Quantum bond vibrations in a C₁₄H₈ skeleton with one four-membered ring, one five-membered ring, one six-membered ring and one seven-membered ring

In a Su–Schrieffer–Heeger model without Coulomb terms, 14 π electrons in all, each of spin ½, move on 14 carbon atoms, bonded along 1–2–3–4–5–6–7–8–9–10–11–12–4, 1–14–13–7, 2–6, 5–8. The one-electron matrix h has −t on each of the 17 bonds, and each t is the coordinate of its own untruncated oscillator, with the potential (t − 1)²/κ and the quantum ω. In units of an unstrained bond's hopping, κ = 0.6 and ω = 0.1. Enclose the ground energy E, counted from the free oscillators' zero-point energy.

Bounds are rounded outwards (lower ones down, upper ones up), and both terms of a bond's energy are rounded so as to lower it. The tables' gaps come from the printed numbers.

At t = 1, det(x + h) = x¹⁴ − 17x¹² + 108x¹⁰ − 2x⁹ − 327x⁸ + 12x⁷ + 492x⁶ − 24x⁵ − 346x⁴ + 22x³ + 92x² − 8x − 4. The occupied Hückel levels are −2.632, −1.830, −1.733, −1.445, −1.031, −0.638, −0.302, which before rounding give −19.223. A Lewis structure that doubles 1–14, 2–3, 4–12, 5–6, 7–13, 8–9, 10–11, at t = 1.6, gives E ≤ −7·2.6 = −18.2.

At any geometry the electrons' energy is at least −tr|X|, with X = h − μ, and tr|X| ≤ tr(A + XA⁻¹X)/2 for every matrix A > 0. That is quadratic in the t's, so H lies above a set of softened harmonic oscillators. For μ = 0 and a diagonal A, each atom adds −A/2. A bond gains −ct², with c the mean of 1/A on its two atoms, and its ground energy is −c/(1 − κc) + (ω/2)(√(1 − κc) − 1).
A = 2.2, as in McClelland's bound, gives E ≥ −14·1.1 − 17(0.625 + 0.0074) = −26.1508. Better, take A = 2 on the eight atoms with two bonds and 2.4 on the six atoms with three bonds:
five bonds of type 2–2: c = 1/2, 1 − κc = 7/10, energy −0.7143 − 0.0082
six bonds of type 2–3: c = 11/24, 1 − κc = 29/40, energy −0.6322 − 0.0075
six bonds of type 3–3: c = 5/12, 1 − κc = 3/4, energy −0.5556 − 0.0067
So E ≥ −(8·2 + 6·2.4)/2 − 5·0.7225 − 6·0.6397 − 6·0.5623 = −26.0245.

From above, relaxing the bonds to t = 1 + κp, with p the bond order, moves the levels to −3.45, −2.52, −2.30, −1.97, −1.40, −0.94, −0.46, at an elastic cost of 3.437. From the unrounded levels, that determinant gives E ≤ −22.633, and mixing in states with one phonon and one electron–hole pair gives E ≤ −22.689 (20 ms). The unrounded levels' HOMO–LUMO gap goes from 0.484 to 0.798. The tables give upper minus lower bound relative to the upper bound's gain over Hückel, here 3.466. The choice A = |X|, with μ at the Fermi level, makes the inequality exact at one geometry. At the relaxed one its diagonal is 1.76, 2.14, 1.62, 2.12, 1.86, 1.94, 2.00, 1.93, 1.79, 1.76, 1.82, 1.71, 1.78, 1.84. The first two rows are worked above, and each later bound is a separate certificate with a full matrix A.
A | E ≥ | gap
a number | −26.1508 | 100%
by number of bonds | −26.0245 | 96%
|X| with every t ≈ 1.34 | −24.049 | 39%
|X| at the relaxed geometry | −22.894 | 5.9%
optimized (20 ms) | −22.883 | 5.6%

At the relaxed geometry the comparison potential touches the true one and is convex, so for classical nuclei that geometry is the global minimum (to 10⁻⁶ in energy). The optimized A leaves frequencies of 0.50 to 0.87 times ω. Against the determinant it loses 0.250, 3.8% of that in the potential's minimum and 96.2% in zero-point energy, while the phonon admixture gains 0.056. Uncertified:
bonds | Hückel p | relaxed t | mean t in the lower bound
1–2 | 0.49 | 1.28 | 1.29
1–14 | 0.75 | 1.47 | 1.46
2–3 | 0.58 | 1.34 | 1.33
2–6 | 0.55 | 1.35 | 1.34
3–4 | 0.60 | 1.38 | 1.37
4–5 | 0.46 | 1.26 | 1.27
4–12 | 0.54 | 1.32 | 1.31
5–6 | 0.42 | 1.24 | 1.25
5–8 | 0.55 | 1.36 | 1.34
6–7 | 0.51 | 1.30 | 1.30
7–8 | 0.29 | 1.13 | 1.15
7–13 | 0.72 | 1.45 | 1.44
8–9 | 0.64 | 1.37 | 1.38
9–10 | 0.64 | 1.40 | 1.39
10–11 | 0.62 | 1.36 | 1.36
11–12 | 0.68 | 1.42 | 1.42
13–14 | 0.56 | 1.31 | 1.32

one change | range of relaxed t | E ≥, relaxed A | E ≥, optimized A | E ≤ | gap
ω = 0.03 | as above | −22.712 | −22.711 | −22.650 | 1.8%
ω = 0.3 | as above | −23.413 | −23.335 | −22.783 | 16%
ω = 0.5 | as above | −23.933 | −23.751 | −22.861 | 24%
ω = 1 | as above | −25.232 | −24.693 | −23.014 | 44%
κ = 0.1 | 1.03 to 1.08 | −19.839 | −19.839 | −19.800 | 6.8%
κ = 0.2 | 1.05 to 1.15 | −20.453 | −20.451 | −20.377 | 6.4%
κ = 0.3 | 1.08 to 1.23 | −21.064 | −21.061 | −20.954 | 6.2%
κ = 1.2 | 1.19 to 1.97 | unstable | −26.533 | −26.189 | 4.9%
κ = 1.5 | 1.21 to 2.25 | unstable | −28.386 | −27.974 | 4.7%